Six strictly correlated electrons in a row of three model atoms

On a continuous line, the density ρ is a sum of normalized peaks, with weights 2 for exp(−2|x|), 1.5 for exp(−3|x − 6|) and 2.5 for exp(−1.5|x − 11|). Pairs at distance d repel with w = 1/(d + 1). V is the least mean repulsion of any plan, a joint distribution of the six positions with density ρ.

Bounds on the repulsion are rounded outwards (lower ones down, upper ones up). Gaps come from the printed numbers.

Let N(x) be the mean number to the left of x. For falling, convex w, Seidl's plan is optimal (Colombo, De Pascale and Di Marino): draw t uniformly from (0, 1), and put the electrons where N(x) = t, t + 1, t + 2, t + 3, t + 4 and t + 5. It keeps the count in every interval as steady as whole numbers allow. Here the electrons' territories meet at x = 0.00, 3.65, 6.13, 10.39 and 11.15.

To bound its energy, cut t into K equal slices. Since w is convex, a pair's mean repulsion in a slice is at least w at its mean distance (Jensen), and at most the chord of w there, drawn across all distances that the positions' ranges allow (w at the least, if they are unbounded). For K = 5, with the chords from unrounded positions:
t | ranges of the positions | mean positions | repulsion ≥ | ≤
0 to 0.2 | −∞ to −0.80, 0.00 to 0.11, 3.65 to 5.56, 6.13 to 6.30, 10.39 to 10.61, 11.15 to 11.30 | −1.305, 0.054, 5.228, 6.212, 10.508, 11.220 | 3.042 | 3.314
0.2 to 0.4 | −0.80 to −0.46, 0.11 to 0.26, 5.56 to 5.79, 6.30 to 6.67, 10.61 to 10.78, 11.30 to 11.49 | −0.612, 0.180, 5.688, 6.453, 10.701, 11.389 | 3.270 | 3.305
0.4 to 0.6 | −0.46 to −0.26, 0.26 to 0.46, 5.79 to 5.93, 6.67 to 9.32, 10.78 to 10.91, 11.49 to 11.76 | −0.350, 0.350, 5.862, 7.833, 10.850, 11.615 | 3.111 | 3.275
0.6 to 0.8 | −0.26 to −0.11, 0.46 to 0.80, 5.93 to 6.02, 9.32 to 10.05, 10.91 to 11.03, 11.76 to 12.22 | −0.180, 0.612, 5.976, 9.748, 10.972, 11.964 | 3.154 | 3.204
0.8 to 1 | −0.11 to 0.00, 0.80 to 3.65, 6.02 to 6.13, 10.05 to 10.39, 11.03 to 11.15, 12.22 to ∞ | −0.054, 1.302, 6.076, 10.233, 11.086, 12.888 | 2.911 | 3.248

Averaging over the slices, with the last upper bound standing for V in gap/V:
K | V ≥ | V ≤ | gap/V | time
1 | 2.93 | 5.31 | 76% | 0.02 s
2 | 3.07 | 3.76 | 22% | 0.03 s
5 | 3.0976 | 3.2692 | 5.5% | 0.06 s
20 | 3.1204 | 3.1411 | 0.66% | 0.2 s
100 | 3.12288 | 3.12495 | 0.066% | 0.8 s
500 | 3.123115 | 3.123349 | 0.0075% | 4 s

The dual certificate is the Kantorovich potential u, whose slope at x is the leftward force from the other electrons when one is at x. With u(−∞) = 0, uncertified and from unrounded positions:
x | ρ | N(x) | the others | u′ | u
−2 | 0.037 | 0.018 | 0.0, 4.8, 6.1, 10.4, 11.2 | 0.15 | 0.73
−1 | 0.27 | 0.135 | 0.1, 5.4, 6.2, 10.5, 11.2 | 0.28 | 0.94
1 | 0.27 | 1.865 | −0.1, 6.1, 10.2, 11.1, 12.5 | −0.18 | 1.03
2 | 0.037 | 1.982 | 0.0, 6.1, 10.4, 11.1, 13.8 | −0.05 | 0.93
3 | 0.0052 | 1.998 | 0.0, 6.1, 10.4, 11.1, 15.2 | 0.03 | 0.92
4 | 0.0063 | 2.002 | −3.2, 0.0, 6.1, 10.4, 11.1 | 0.08 | 0.98
5 | 0.11 | 2.037 | −1.6, 0.0, 6.2, 10.4, 11.2 | 0.21 | 1.12
6 | 2.3 | 2.751 | −0.1, 0.7, 9.9, 11.0, 12.1 | 0.04 | 1.37
7 | 0.12 | 3.466 | −0.4, 0.3, 5.8, 10.8, 11.6 | −0.17 | 1.16
8 | 0.026 | 3.512 | −0.3, 0.4, 5.9, 10.9, 11.6 | −0.01 | 1.08
9 | 0.094 | 3.562 | −0.3, 0.4, 5.9, 10.9, 11.7 | 0.11 | 1.13
10 | 0.42 | 3.779 | −0.1, 0.8, 6.0, 11.0, 12.2 | 0.29 | 1.32
11 | 1.9 | 4.750 | −0.1, 0.7, 6.0, 9.9, 12.1 | −0.04 | 1.58
12 | 0.42 | 5.721 | −0.2, 0.6, 6.0, 9.8, 11.0 | −0.38 | 1.21
13 | 0.093 | 5.938 | 0.0, 1.4, 6.1, 10.3, 11.1 | −0.22 | 0.92
14 | 0.021 | 5.986 | 0.0, 2.1, 6.1, 10.4, 11.1 | −0.14 | 0.74

Moving the peaks, with their shapes fixed (K = 200):
centres | V ≥ | V ≤
0, 3, 5.5 | 4.29699 | 4.29781
0, 4.5, 8.25 | 3.54002 | 3.54078
0, 9, 16.5 | 2.67840 | 2.67937
0, 12, 22 | 2.4438 | 2.4450